³⁴P in the d5/2–s1/2–d3/2 shell model with pairing and quadrupole forces

³⁴P is modelled as seven protons and eleven neutrons outside an inert ¹⁶O core, in the finite basis of the orbits 0d5/2, 1s1/2 and 0d3/2 at ε = 0, 0.9 and 5.1 MeV. They interact only through isovector pairing of time-reversed states, with G = 0.5 MeV (so that a J = 0 pair in one orbit gains (j + ½)G), and the force −0.2 MeV·(r₁r₂/b²)² P₂(cos θ₁₂) between distinct nucleons, for oscillator orbitals of length b. Bound the ground-state energy E, the lowest of 1,290 levels.

After allowing for any numerical error, bounds are rounded outwards (lower ones down, upper ones up). Gaps come from the printed numbers.

Diagonal elements of the interaction V, in MeV:
d5/2–d5/2, J = 0…5: −2.06, −0.37, −0.06, 0.23, 0.28, −0.20
d5/2–s1/2, J = 2, 3: 0.08, −0.40 (T = 0) and −0.08, 0.40 (T = 1)
d5/2–d3/2, J = 1…4: −0.43, 0.15, 0.22, −0.20 (T = 0) and −0.35, −0.04, 0.40, −0.08 (T = 1)
s1/2–s1/2, J = 0, 1: −0.50, 0
s1/2–d3/2, J = 1, 2: −0.40, −0.08 (T = 0) and 0.40, 0.08 (T = 1)
d3/2–d3/2, J = 0…3: −1.49, −0.10, 0.29, −0.10
Between J = 0 pairs in d5/2, s1/2, d3/2, V ≈ [−2.06, −1.56, −1.40; −1.56, −0.50, −1.27; −1.40, −1.27, −1.49].

Average over all determinants of protons (d5/2)⁶ (s1/2)¹, neutrons (d5/2)⁶ (s1/2)² (d3/2)³. Pair counts times means of the unrounded V, isospin 0 then 1, are 21·(−0.080) + 45·0.012 for d5/2–d5/2, 9·(−0.200) + 27·0.200 for d5/2–s1/2, 9·(−0.035) + 27·0.035 for d5/2–d3/2, 1.5·0 + 1.5·(−0.500) for s1/2–s1/2, 1.5·(−0.200) + 7.5·0.200 for s1/2–d3/2 and 3·(−0.003) for d3/2–d3/2. With Σε = 18, this centroid gives E ≤ 21.54.

H is the sum over 153 pairs of V + (ε₁ + ε₂)/17, whose lowest eigenvalues, with their (J, T), are at least −4.080 (0, 1), −1.135 (1, 0), −0.854 (3, 0), −0.762 (2, 1), −0.680 (2, 0), −0.581 (1, 0), −0.201 (5, 0) and −0.175 (2, 1). So E ≥ 153·(−4.080) ≥ −624.24. By Yang's bound one pair state holds at most 18·8/(2·24) = 3 pairs, so filling the multiplets gives E ≥ 9·(−4.080) + 9·(−1.135) + 21·(−0.854) + 45·(−0.762) + 15·(−0.680) + 9·(−0.581) + 33·(−0.201) + 12·(−0.175) ≥ −123.33.

Minimizing ⟨H⟩ over two-body density matrices that obey necessary conditions gives a lower bound. Coupled to good angular momentum, the matrix has 63 entries, with ⟨T²⟩ ≥ 6. D, Q and G require ⟨O†O⟩ ≥ 0 for O = aa, a†a† and a†a, and T1 and T2 require ⟨O†O + OO†⟩ ≥ 0 for a†a†a† and a†a†a, in blocks labelled by the rank and isospin of O. Where a row's optimum clearly violates a block not yet imposed, one is named. The last row gives up isospin averaging, to fix exactly Z = 7 valence protons.
conditions | blocks, largest size | E ≥ | gap | violated eigenvalue | time
D | 10, 5 | −624.23 | 15106% | G(1, 0): −16 | 20 ms
DQ | 20, 5 | −30.94 | 1211% | G(1, 0): −1.6 | 30 ms
DG | 22, 8 | 12.48 | 194% | Q(1, 0): −0.24 | 40 ms
DQG | 32, 8 | 16.16 | 108% | T2(3/2, 1/2): −0.11 | 50 ms
+T1 | 45, 22 | 16.47 | 101% | T2(3/2, 1/2): −0.051 | 0.1 s
+T2 | 60, 66 | 17.04 | 88% | – | 0.7 s
+sharp Z | 64, 130 | 19.16 | 38% | – | 22 s
From above, Hartree–Fock (0.5 s) gives 21.47 and diagonalization (1,290 states, 0.2 s) gives 20.78. So 19.16 ≤ E ≤ 20.78 MeV, with the lower bound from the +sharp Z row, whose own certificate isn't printed. Gaps to that upper bound are shares of 4.27 MeV, the depth of V's lowest eigenvalue.

In the trial state, the DQG certificate's squares make up its gap of 4.62 MeV (G 88%, Q 11%, D 1%). Of its 12 G blocks, these matter most. Listed, from unrounded values, are the lowest eigenvalue at the DQ optimum, the MeV lost if the block is dropped, its squares' value in the trial state, and the main transitions in its leading square.
block | eigenvalue | loss | value | transitions
(1, 0) | −1.61 | 4.5 | 1.78 | 85% d5/2→d5/2, 6% s1/2→s1/2, 5% d3/2→d5/2
(3, 0) | −1.61 | 1.0 | 1.07 | 86% d3/2→d3/2, 14% d5/2→d5/2
(2, 0) | −1.34 | 1.0 | 1.02 | 64% d3/2→d5/2, 11% d3/2→s1/2, 6% d3/2→d3/2
(4, 0) | −0.92 | 0.23 | 0.15 | 95% d3/2→d5/2, 5% d5/2→d3/2
(5, 0) | −0.55 | 0.0051 | 0.03 | 100% d5/2→d5/2

The orbits' occupations (uncertified), and the number of pairs in the fullest J = 0 isotriplet, with I the total spin:
optimum | d5/2 | s1/2 | d3/2 | pairs | ⟨I²⟩
DQ | 10.34 | 2.88 | 4.78 | 16.19 | −109.8
DQG | 11.17 | 3.28 | 3.55 | 3.48 | 0.0
+T1 | 11.03 | 3.32 | 3.65 | 3.52 | 0.0
+T2 | 11.30 | 3.43 | 3.26 | 3.28 | 0.2
Hartree–Fock | 11.96 | 3.03 | 3.01 | 2.98 | 5.9
diagonalization | 11.73 | 3.11 | 3.16 | 2.93 | 6.0

The lowest level of each of these spins, with the same H, has these two lower bounds and upper bound:
I | DQG | +T2, proton number fixed exactly | E ≤
0 | 16.16 | 19.92 | 22.70
1 | 16.36 | 19.18 | 20.81
2 | 16.81 | 19.37 | 20.78
3 | 17.53 | 20.11 | 22.17
4 | 18.59 | 21.20 | 21.71
5 | 19.98 | 22.87 | 25.70
6 | 21.69 | 25.10 | 26.86
These figures can't order I = 0, 1 or 3 against I = 2. Above the I = 2 level, I = 4 lies at 0.42 to 2.34, I = 5 lies at 2.09 to 6.33 and I = 6 lies at 4.32 to 7.49 MeV.